Lowest level of a polyomino of 13 squares with repulsive walls

· · · · · A ·
· · · B · C ·
· D E F G H I
J K L M · · ·

In the union of these 13 unit squares, a particle has the energy ∫|∇ψ|² + ∮αψ², so that ∂ψ/∂n + αψ = 0 on the boundary. Here α = 1 on every wall. Bound the lowest eigenvalue λ, in the continuum. How does λ respond to a change of one wall?

Bounds are rounded outwards (lower ones down, upper ones up). Gaps come from the printed bounds.

A constant ψ gives λ ≤ (1×24)/13 = 24/13. Along a straight run of squares, the energy per unit probability is at least the lowest level of an interval with the same length and end coefficients.

direction | runs | length | α at the ends | level ≥
along x | A, B, C | 1 | 1, 1 | 1.7070
along x | DEFGHI | 6 | 1, 1 | 0.1579
along x | JKLM | 4 | 1, 1 | 0.2899
along y | ACH, BFM | 3 | 1, 1 | 0.4340
along y | DK, EL | 2 | 1, 1 | 0.7401
along y | G, I, J | 1 | 1, 1 | 1.7070

No square's two runs are cheaper than F's, so slicing gives λ ≥ 0.5919.

From above, try a piecewise bilinear ψ with these corner values:

 ·  ·  ·  ·  ·  0  0  ·
 ·  ·  ·  4  4  1  1  ·
 ·  7 12 12  9  4  2  1
 3 11 19 19 11  4  2  1
 4  8 12 12  7  ·  ·  ·

Summed over A to M, ∫|∇ψ|² = (6 + 276 + 34 + 444 + 294 + 328 + 226 + 24 + 6 + 238 + 382 + 294 + 444)/6 = 1498/3 and ∫ψ² = (12 + 2028 + 160 + 5622 + 8796 + 6010 + 1876 + 336 + 84 + 1636 + 5812 + 8796 + 5622)/36 = 23395/18. The integral of ψ² is 1102 where α = 1. So λ ≤ 28824/23395 ≤ 1.233.

Hersch's method gives each shared edge its own number p, and adds p∫ψ² over that edge to the energy on one side and −p∫ψ² on the other, which changes nothing in total. Each square then separates into intervals with these Robin coefficients at their ends (α at walls), and λ is at least the lowest square's level. The table gives each interval's two coefficients and its ground state, with rounded constants and coordinates measured within the square, and adds up the exact levels, each rounded down.

square | x ends: ground state | y ends: ground state | level ≥
A | (1, 1): cos(1.31x − 0.65) | (−0.809, 1): sinh(0.763(1−y) + 1.0) | 1.7070 − 0.5823 = 1.1247
B | (1, 1): cos(1.31x − 0.65) | (−0.809, 1): sinh(0.763(1−y) + 1.0) | 1.7070 − 0.5823 = 1.1247
C | (1, 1): cos(1.31x − 0.65) | (−0.773, 0.809): sinh(0.763(1−y) + 1.8) | 1.7070 − 0.5827 = 1.1243
D | (1, −0.23): sin(0.654x + 0.58) | (−0.034, 1): cos(0.835y + 0.041) | 0.4271 + 0.6965 = 1.1236
E | (0.23, 0.148): cos(0.604x − 0.36) | (0.015, 1): cos(0.871y − 0.017) | 0.3649 + 0.7591 = 1.1240
F | (−0.148, 0.745): cos(0.636x + 0.23) | (0.073, 0.809): cos(0.848y − 0.086) | 0.4040 + 0.7188 = 1.1228
G | (−0.745, 0.682): cosh(0.763(1−x) + 1.4) | (1, 1): cos(1.31y − 0.65) | −0.5829 + 1.7070 = 1.1241
H | (−0.682, 0.809): sinh(0.639(1−x) + 1.1) | (1, 0.773): cos(1.24y − 0.68) | −0.4080 + 1.5321 = 1.1241
I | (−0.809, 1): sinh(0.763(1−x) + 1.0) | (1, 1): cos(1.31y − 0.65) | −0.5823 + 1.7070 = 1.1247
J | (1, −0.809): sinh(0.763x + 1.0) | (1, 1): cos(1.31y − 0.65) | −0.5823 + 1.7070 = 1.1247
K | (0.809, −0.221): cos(0.584x − 0.95) | (1, 0.034): cos(0.885y − 0.85) | 0.3408 + 0.7829 = 1.1237
L | (0.221, 0.195): cos(0.634x − 0.34) | (1, −0.015): cos(0.849y − 0.87) | 0.4018 + 0.7210 = 1.1228
M | (−0.195, 1): cos(0.691x + 0.28) | (1, −0.073): cos(0.803y − 0.89) | 0.4775 + 0.6454 = 1.1229

Hence λ ≥ 1.1228, set by F and L. Subdividing tightens this. Each row below uses the optimal p on its grid for the lower bound, and Rayleigh–Ritz with piecewise biquadratic functions for the upper one. Graded parts grow as 1:3:5:… from both ends.

parts per side | numbers p | functions | lower | upper | gap/upper | time
1 | 14 | 77 | 1.1235 | 1.1322 | 0.77% | 7 ms
2 equal | 80 | 257 | 1.1269 | 1.1309 | 0.35% | 10 ms
4 graded | 368 | 929 | 1.1292 | 1.1304 | 0.11% | 30 ms
8 graded | 1568 | 3521 | 1.13001 | 1.13031 | 0.027% | 0.1 s
16 graded | 6464 | 13697 | 1.130222 | 1.130297 | 0.0066% | 0.5 s

With a single wall changed, the same two methods give these enclosures of λ, for seven of the 16 walls.

wall | α | lower | upper
bottom of JKLM | 1 → 0 | 0.6773 | 0.6775
top of J | 1 → 0 | 1.082 | 1.083
right of M | 1 → 0 | 1.027 | 1.029
top of A | 1 → 0 | 1.129 | 1.130
top of G | 1 → 0 | 1.077 | 1.078
left of J | 1 → 0 | 1.106 | 1.107
left of AC | 1 → 0 | 1.112 | 1.114